Two electrons in a cavity of radius 4, lowest ³Pᵉ state: a two-sided bound from Temple's inequality, and the terms that raise the lower bound

Electrons 1 and 2 move around a fixed centre. Their distances from it are a and b, and from each other u, and ∇ acts on the coordinates of both. A hard wall confines them to a ≤ 4 and b ≤ 4. E is the lowest level with orbital angular momentum 1 and even parity. In atomic units
  H = −∇²/2 + V, with V = 1/u.
The task is to bound E from both sides, without a basis set. Proved bounds are rounded outwards at each step, starting from unrounded values. The window and the final percentages come from the printed energies, and a number after “at most” is rounded up.

Use Hylleraas's coordinates s = a + b, t = a − b and u. Let p = ab, and let c = (a² + b² − u²)/(2ab) be the cosine of the angle at the centre. So V = 1/u, and the configurations are |t| ≤ u ≤ s, with a ≤ 4 and b ≤ 4. The Cartesian coordinates x₁, y₁, x₂, y₂ are measured from the centre. The lowest state with angular momentum 0 about the z axis is unique and has no nodes beyond those that its symmetry forces, so it is χ times a function of s, t and u that is even in t, where χ = x₁y₂ − y₁x₂. As ∇²χ = 0, ∇²(χf) = χΔf, where Δf = ∇²f + 2∇χ·∇f/χ. Then
  |∇s|² = 2, |∇t|² = 2, |∇u|² = 2, ∇s·∇t = 0, ∇s·∇u = s(1 − c)/u, ∇t·∇u = t(1 + c)/u, Δs = 4s/p, Δt = −4t/p, Δu = 8/u.

Let E₁ be the next level among states of this form, or the start of their continuum if there is none. On these states (H − E)(H − E₁) ≥ 0, as no level lies between. For a trial state with mean ⟨H⟩ < E₁ and variance σ² = ⟨H²⟩ − ⟨H⟩², that gives
  ⟨H⟩ − σ²/(E₁ − ⟨H⟩) ≤ E ≤ ⟨H⟩ (Temple's inequality).
E₁ may be replaced by a proved lower bound that is still above ⟨H⟩, but not by a variational estimate, which is too high. So first bound E₁ from below.

Leaving out the nonnegative term 1/u can only lower each level. What is left is K = −∇²/2. The particles move independently in the cavity, where an orbital has energy j²/32, where j is a zero of a spherical Bessel function. The two lowest states of this symmetry are 1p² (j² > 20.19) and 1d² (j² > 33.21). This proves E₁ ≥ 2.075.

So use E₁ ≥ 2.075. Now take ψ = χwP exp(−S), where w = 16 − 4s + 0.25s² − 0.25t² vanishes on the wall. For any function g,
  H(χg exp(−S)) = χ(Wg + ∇S·∇g − Δg/2) exp(−S), with W = V + ΔS/2 − |∇S|²/2.
The variance is the mean square of Hψ/ψ − ⟨H⟩, the deviation of the local energy. Each round shows how much of it lies in a few regions, but chooses its term by scanning a fixed list of 28 terms for P and 5 for S. A constant in a denominator is tried at two values, and the better is used. Terms are ranked by the lower bound that they give. The best term, one of the next four, the one with the lowest ⟨H⟩ and a few drawn at random are shortlisted and optimized more thoroughly, and the best of them is kept. A large variational calculation, which is no part of the proof, is done first to set the regions and the constants, to measure gains and to judge when to stop.
The tables below are only computed. Those of the shortlists use unrounded values, and leave out near-ties with the best. For each state that is kept, P is optimized again after S is rounded, and ⟨H⟩ and σ² are enclosed by quadrature with rigorous error bounds.

Start with S = 0 and P = 1.
Then ⟨H⟩ ≈ 1.6302 and σ² ≤ 0.221. Temple's correction is at most 0.221/0.444 ≤ 0.498, which proves 1.132 ≤ E ≤ 1.631.

Round 1. Of six regions, which may overlap, those with the most variance are:
  region | probability | share of σ² | mean deviation there
  max(a, b) > 3.4 | 14% | 83% | 0.7
  c < −0.7 | 6% | 6% | −0.10
  c > 0.6 | 10% | 13% | 0.23
With all the parameters optimized again for each shortlisted term:
  term | its coefficient | ⟨H⟩ | σ² | lower bound
  t² in S | 0.086 | 1.6296 | 0.123 | 1.353
  s in S | 0.19 | 1.6168 | 0.0978 | 1.403
  s² in P | −0.013 | 1.6076 | 0.0525 | 1.495
  t⁴ in P | −0.0056 | 1.6266 | 0.177 | 1.231
  s²u in P | −0.0022 | 1.6171 | 0.0685 | 1.467
  s³ in P | −0.0016 | 1.6033 | 0.0508 | 1.496
  s² + t² in S | 0.022 | 1.6088 | 0.0446 | 1.513
Keep s² + t² in S, although s³ in P gives a lower ⟨H⟩. Rounded, S = 0.022(s² + t²) and P = 1.
Then ⟨H⟩ ≈ 1.60928 and σ² ≤ 0.0448. Temple's correction is at most 0.0448/0.465 ≤ 0.0964, which proves 1.5128 ≤ E ≤ 1.6093.

Round 2. Of six regions, which may overlap, those with the most variance are:
  region | probability | share of σ² | mean deviation there
  u < 2.2 | 14% | 51% | 0.31
  min(a, b) < 1.3 | 12% | 42% | 0.30
  s < 3.6 | 13% | 47% | 0.31
With all the parameters optimized again for each shortlisted term:
  term | its coefficient | ⟨H⟩ | σ² | lower bound
  s³ in P | 0.020 | 1.59560 | 0.0170 | 1.5602
  s in P | 2.5 | 1.59571 | 0.0163 | 1.5617
  s²u in P | 0.028 | 1.58826 | 0.00701 | 1.5739
  u/(10 + s) in P | 4.1 | 1.59651 | 0.0245 | 1.5453
Keep s²u in P. Rounded, S = 0.056(s² + t²) and P = 1 + 0.03s²u.
Then ⟨H⟩ ≈ 1.58845 and σ² ≤ 0.00719. Temple's correction is at most 0.00719/0.486 ≤ 0.0148, which proves 1.5736 ≤ E ≤ 1.5885.

Round 3. Of six regions, which may overlap, those with the most variance are:
  region | probability | share of σ² | mean deviation there
  u < 2.2 | 7% | 58% | −0.06
  min(a, b) < 1.3 | 9% | 25% | within ±0.005
  c > 0.6 | 5% | 48% | −0.15
With all the parameters optimized again for each shortlisted term:
  term | its coefficient | ⟨H⟩ | σ² | lower bound
  1/(10 + s) in P | −9.0 | 1.58569 | 0.00298 | 1.5796
  s in P | 0.44 | 1.58540 | 0.00272 | 1.5798
  s² in P | 0.048 | 1.58514 | 0.00275 | 1.5795
  s³ in P | 0.0075 | 1.58528 | 0.00351 | 1.5781
  u³ in P | no gain (meaning under about 1% of what is left to gain)
Keep s in P, although s² in P gives a lower ⟨H⟩. Rounded, S = 0.052(s² + t²) and P = 1 + 0.04s²u + 0.5s.
Then ⟨H⟩ ≈ 1.585357 and σ² ≤ 0.00272. Temple's correction is at most 0.00272/0.489 ≤ 0.00557, which proves 1.57978 ≤ E ≤ 1.58536.

Round 4. Of six regions, which may overlap, those with the most variance are:
  region | probability | share of σ² | mean deviation there
  u < 2.2 | 9% | 38% | 0.03
  s < 3.6 | 9% | 34% | within ±0.005
  c > 0.6 | 7% | 38% | within ±0.005
With all the parameters optimized again for each shortlisted term:
  term | its coefficient | ⟨H⟩ | σ² | lower bound
  s³ in P | 0.0045 | 1.585097 | 0.00240 | 1.58020
  su in P | 0.080 | 1.585502 | 0.00234 | 1.58072
  1/(10 + s) in P | no gain
  u³/s² in P | 0.14 | 1.585605 | 0.00222 | 1.58107
  u/(2 + s) in P | 2.0 | 1.585327 | 0.00174 | 1.58177
  t²/(2 + u) in P | 0.062 | 1.585427 | 0.00269 | 1.57993
Keep u/(2 + s) in P, although s³ in P gives a lower ⟨H⟩. Rounded, S = 0.05(s² + t²) and P = 1 + 0.06s²u + s + 2u/(2 + s).
Then ⟨H⟩ ≈ 1.585275 and σ² ≤ 0.00172. Temple's correction is at most 0.00172/0.489 ≤ 0.00352, which proves 1.58175 ≤ E ≤ 1.58528.

Round 5. Of six regions, which may overlap, those with the most variance are:
  region | probability | share of σ² | mean deviation there
  u < 2.2 | 9% | 19% | 0.002
  max(a, b) > 3.4 | 9% | 49% | −0.004
  c > 0.6 | 6% | 27% | −0.023
With all the parameters optimized again for each shortlisted term:
  term | its coefficient | ⟨H⟩ | σ² | lower bound
  s³ in P | 0.014 | 1.584706 | 8.39×10⁻⁴ | 1.58300
  su in P | −0.79 | 1.585068 | 0.00141 | 1.58218
  st²u in P | −0.0079 | 1.584831 | 8.83×10⁻⁴ | 1.58303
  t²/(10 + s) in P | −0.48 | 1.585254 | 0.00164 | 1.58191
  u/(10 + s) in P | −49 | 1.585065 | 0.00146 | 1.58209
  s²t² in P | −0.0068 | 1.584821 | 7.69×10⁻⁴ | 1.58325
Keep s²t² in P, although s³ in P gives a lower ⟨H⟩. Rounded, S = 0.047(s² + t²) and P = 1 + 0.064s²u + 1.3s + 3.3u/(2 + s) − 0.007s²t².
Then ⟨H⟩ ≈ 1.584844 and σ² ≤ 7.96×10⁻⁴. Temple's correction is at most 7.96×10⁻⁴/0.490 ≤ 0.00163, which proves 1.58321 ≤ E ≤ 1.58485.

Round 6. Of six regions, which may overlap, those with the most variance are:
  region | probability | share of σ² | mean deviation there
  u < 2.2 | 9% | 25% | 0.006
  max(a, b) > 3.4 | 9% | 32% | −0.019
  c > 0.6 | 6% | 27% | −0.021
With all the parameters optimized again for each shortlisted term:
  term | its coefficient | ⟨H⟩ | σ² | lower bound
  t² in P | 0.097 | 1.5847419 | 5.70×10⁻⁴ | 1.583579
  s³ in P | 0.010 | 1.5846117 | 5.03×10⁻⁴ | 1.583586
  s in S | −0.38 | 1.5844905 | 7.84×10⁻⁵ | 1.584331
  1/(5 + 0.5s + 0.5t) + 1/(5 + 0.5s − 0.5t) in P | −2.8 | 1.5846034 | 4.24×10⁻⁴ | 1.583740
  su in P | 0.18 | 1.5845262 | 2.18×10⁻⁴ | 1.584082
Keep s in S. Rounded, S = 0.044(s² + t²) − 0.383s and P = 1 − 0.00038s²u − 0.085s + 0.96u/(2 + s) − 0.00044s²t².
Then ⟨H⟩ ≈ 1.5844913 and σ² ≤ 8.07×10⁻⁵. Temple's correction is at most 8.07×10⁻⁵/0.490 ≤ 1.65×10⁻⁴, which proves 1.584326 ≤ E ≤ 1.584492.

Round 7. Of six regions, which may overlap, those with the most variance are:
  region | probability | share of σ² | mean deviation there
  u < 2.2 | 9% | 50% | 0.001
  min(a, b) < 1.3 | 9% | 43% | 0.001
  c > 0.6 | 7% | 42% | 0.006
With all the parameters optimized again for each shortlisted term:
  term | its coefficient | ⟨H⟩ | σ² | lower bound
  u³/s² in P | −0.0071 | 1.5845018 | 7.15×10⁻⁵ | 1.584356
  su in P | 0.023 | 1.5844851 | 3.45×10⁻⁵ | 1.584415
  t²/(2 + s) in P | −0.027 | 1.5844867 | 6.50×10⁻⁵ | 1.584354
  u in P | 0.17 | 1.5844839 | 2.75×10⁻⁵ | 1.584428
  t²/(5 + u) in P | −0.016 | 1.5844886 | 7.48×10⁻⁵ | 1.584336
Keep u in P. Rounded, S = 0.0433(s² + t²) − 0.3s and P = 1 − 0.00136s²u − 0.056s + 0.19u/(2 + s) − 0.00065s²t² + 0.178u.
Then ⟨H⟩ ≈ 1.58448496 and σ² ≤ 2.86×10⁻⁵. Temple's correction is at most 2.86×10⁻⁵/0.490 ≤ 5.84×10⁻⁵, which proves 1.5844265 ≤ E ≤ 1.5844850.

Round 8. Of six regions, which may overlap, those with the most variance are:
  region | probability | share of σ² | mean deviation there
  min(a, b) < 1.3 | 8% | 29% | −0.0018
  s < 3.6 | 9% | 16% | −0.0040
  max(a, b) > 3.4 | 9% | 48% | −0.002
With all the parameters optimized again for each shortlisted term:
  term | its coefficient | ⟨H⟩ | σ² | lower bound
  1/(1 + 0.5s + 0.5t) + 1/(1 + 0.5s − 0.5t) in P | −0.071 | 1.58448317 | 2.22×10⁻⁵ | 1.5844380
  t²u² in P | −0.00010 | 1.58448301 | 2.28×10⁻⁵ | 1.5844365
  u² in P | −0.0021 | 1.58447743 | 1.69×10⁻⁵ | 1.5844430
  su² in P | −0.00031 | 1.58447727 | 1.70×10⁻⁵ | 1.5844427
  t⁴ in P | −0.00025 | 1.58448186 | 1.54×10⁻⁵ | 1.5844504
  s² in P | 0.0042 | 1.58448417 | 2.45×10⁻⁵ | 1.5844343
Keep t⁴ in P, although su² in P gives a lower ⟨H⟩. Rounded, S = 0.0427(s² + t²) − 0.3s and P = 1 − 0.0014s²u − 0.059s + 0.21u/(2 + s) − 0.00061s²t² + 0.172u − 0.00024t⁴.
Then ⟨H⟩ ≈ 1.58448231 and σ² ≤ 1.59×10⁻⁵. Temple's correction is at most 1.59×10⁻⁵/0.490 ≤ 3.25×10⁻⁵, which proves 1.5844498 ≤ E ≤ 1.5844824.
Only eight rounds were planned, so stop here.

The window is 3.3×10⁻⁵ wide. The large variational calculation gives E ≈ 1.5844748 and E₁ ≤ 2.428 (computed). So 77% of the window lies below E, and a better bound on E₁ could cut Temple's correction by at most 42%.